Quantum Max Cut on a polyhedron of 14 triangles and 3 quadrilaterals

On 12 qubits, hᵢⱼ = (1 − SWAPᵢⱼ)/2 projects on a singlet. Bound the top eigenvalue λ of Σ hᵢⱼ over the 27 edges 1–2, 1–3, 1–4, 1–9, 2–3, 2–6, 2–9, 3–4, 3–6, 4–5, 4–11, 4–12, 5–6, 5–7, 5–11, 6–7, 6–8, 7–8, 7–10, 7–11, 8–9, 8–10, 9–10, 9–12, 10–11, 10–12, 11–12.

Bounds are rounded outwards (lower ones down, upper ones up). Percentages come from the printed bounds, and the share of λ that the matching achieves is rounded down.

Any state's score bounds λ from below. A maximum cut, {1,2,3,5,8,11,12} | {4,6,7,9,10}, misses 1–2, 1–3, 2–3, 5–11, 6–7, 7–10, 9–10, 11–12, and scores 19/2 as a product state. Singlets on the matching 1–9, 2–3, 4–12, 5–11, 6–8, 7–10 leave 1/4 on the other edges, and score 6 + 21/4 = 11.25.

From above, a star of d edges has Σh ≤ (d+1)/2, so the positive parts of 2⟨h⟩ − 1 form a fractional matching. Its dual, yᵢ + yⱼ ≥ 1 with y = 1/2 on every vertex, gives λ ≤ (27 + 6)/2 = 16.5.

Squares of Hermitian operators are nonnegative, and expand by h² = h and {hᵢⱼ, hᵢₖ} = (hᵢⱼ + hᵢₖ − hⱼₖ)/2. Images are under the 6 symmetries generated by (2 3)(4 9)(5 8)(10 11) and (1 2)(4 6)(7 11)(8 12).
  (9 − 4(h₄,₅ + h₅,₆ + h₅,₇ + h₅,₁₁))² = 81 − 32(h₄,₅ + h₅,₆ + h₅,₇ + h₅,₁₁) − 8(h₄,₆ + h₄,₇ + h₄,₁₁ + h₆,₇ + h₆,₁₁ + h₇,₁₁), weight 3, 3 images
  (3 − 2(h₁,₂ + h₁,₉ + h₂,₉))² = 9 − 6(h₁,₂ + h₁,₉ + h₂,₉), weight 24, 3 images
  (3 − 2(h₄,₅ + h₄,₁₁ + h₅,₁₁))² = 9 − 6(h₄,₅ + h₄,₁₁ + h₅,₁₁), weight 8, 6 images
  (3 − 2(h₇,₁₀ + h₇,₁₁ + h₁₀,₁₁))² = 9 − 6(h₇,₁₀ + h₇,₁₁ + h₁₀,₁₁), weight 20
The weighted sum is ≥ 0, with constant 3×3×81 + 3×24×9 + 6×8×9 + 20×9 = 1989. Dropping non-edges, each coefficient of −h should reach 144:
  1–2, 1–3, 2–3: 24×6 = 144
  1–4, 1–9, 2–6, 2–9, 3–4, 3–6: 24×6 = 144
  4–5, 4–12, 5–6, 6–8, 8–9, 9–12: 3×32 + 8×6 = 144
  4–11, 6–7, 9–10: 2×3×8 + 2×8×6 = 144
  5–7, 5–11, 7–8, 8–10, 10–12, 11–12: 3×32 + 8×6 = 144
  7–10, 7–11, 10–11: 3×8 + 20×6 = 144
So λ ≤ 1989/144 = 13.8125.

Diagonalization certifies 12.6510 ≤ λ ≤ 12.6511. Measured from the lower end, the stars are 30% off and these squares 9.2%. At level k of a hierarchy, a semidefinite program finds the best sum of squares of degree-k polynomials in Paulis or swaps:
  Pauli level 1 (16 moments): λ ≤ 16.6156, 31% off
  swap level 1 (286 moments): λ ≤ 13.1567, 4.0% off
  Pauli level 2 (286 moments, 0.2 s): λ ≤ 12.9557, 2.4% off

Uncertified ⟨h⟩ at swap level 1 (in brackets, the top eigenstate), for one edge of each symmetry class: 0.50 (0.50) on 1–2, 0.49 (0.44) on 1–4, 0.57 (0.55) on 4–5, 0.31 (0.34) on 4–11, 0.50 (0.47) on 5–7, 0.46 (0.45) on 7–10. The relaxation puts 12.032 on the 36 pairs within {4…12}, where a total spin ≥ 1/2 allows (9 − 1)(9 + 3)/8 = 12. That constraint alone gives 13.1521, closing 1% of the gap.

Total spin 6 scores 0. For each lower total spin S, the top eigenvalue, and its bound from swap level 1 with ⟨hS²⟩ = S(S+1)⟨h⟩ imposed:
  S = 5, irrep [11,1], dimension 12 − 1 = 11: x/2 ≈ 3.551, where x³ − 14x² + 58x − 64 = 0; bound 3.775
  S = 4, irrep [10,2], dimension 66 − 12 = 54: 6.733; bound 7.116
  S = 3, irrep [9,3], dimension 220 − 66 = 154: 9.415; bound 9.769
  S = 2, irrep [8,4], dimension 495 − 220 = 275: 11.262; bound 11.633
  S = 1, irrep [7,5], dimension 792 − 495 = 297: 12.157; bound 12.730
  S = 0, irrep [6,6], dimension 924 − 792 = 132: 12.651; bound 13.143
Only S = 0 and 1 have bounds reaching λ.

By the printed squares alone, the matching achieves 11.25/13.8125 ≥ 81.4% of λ.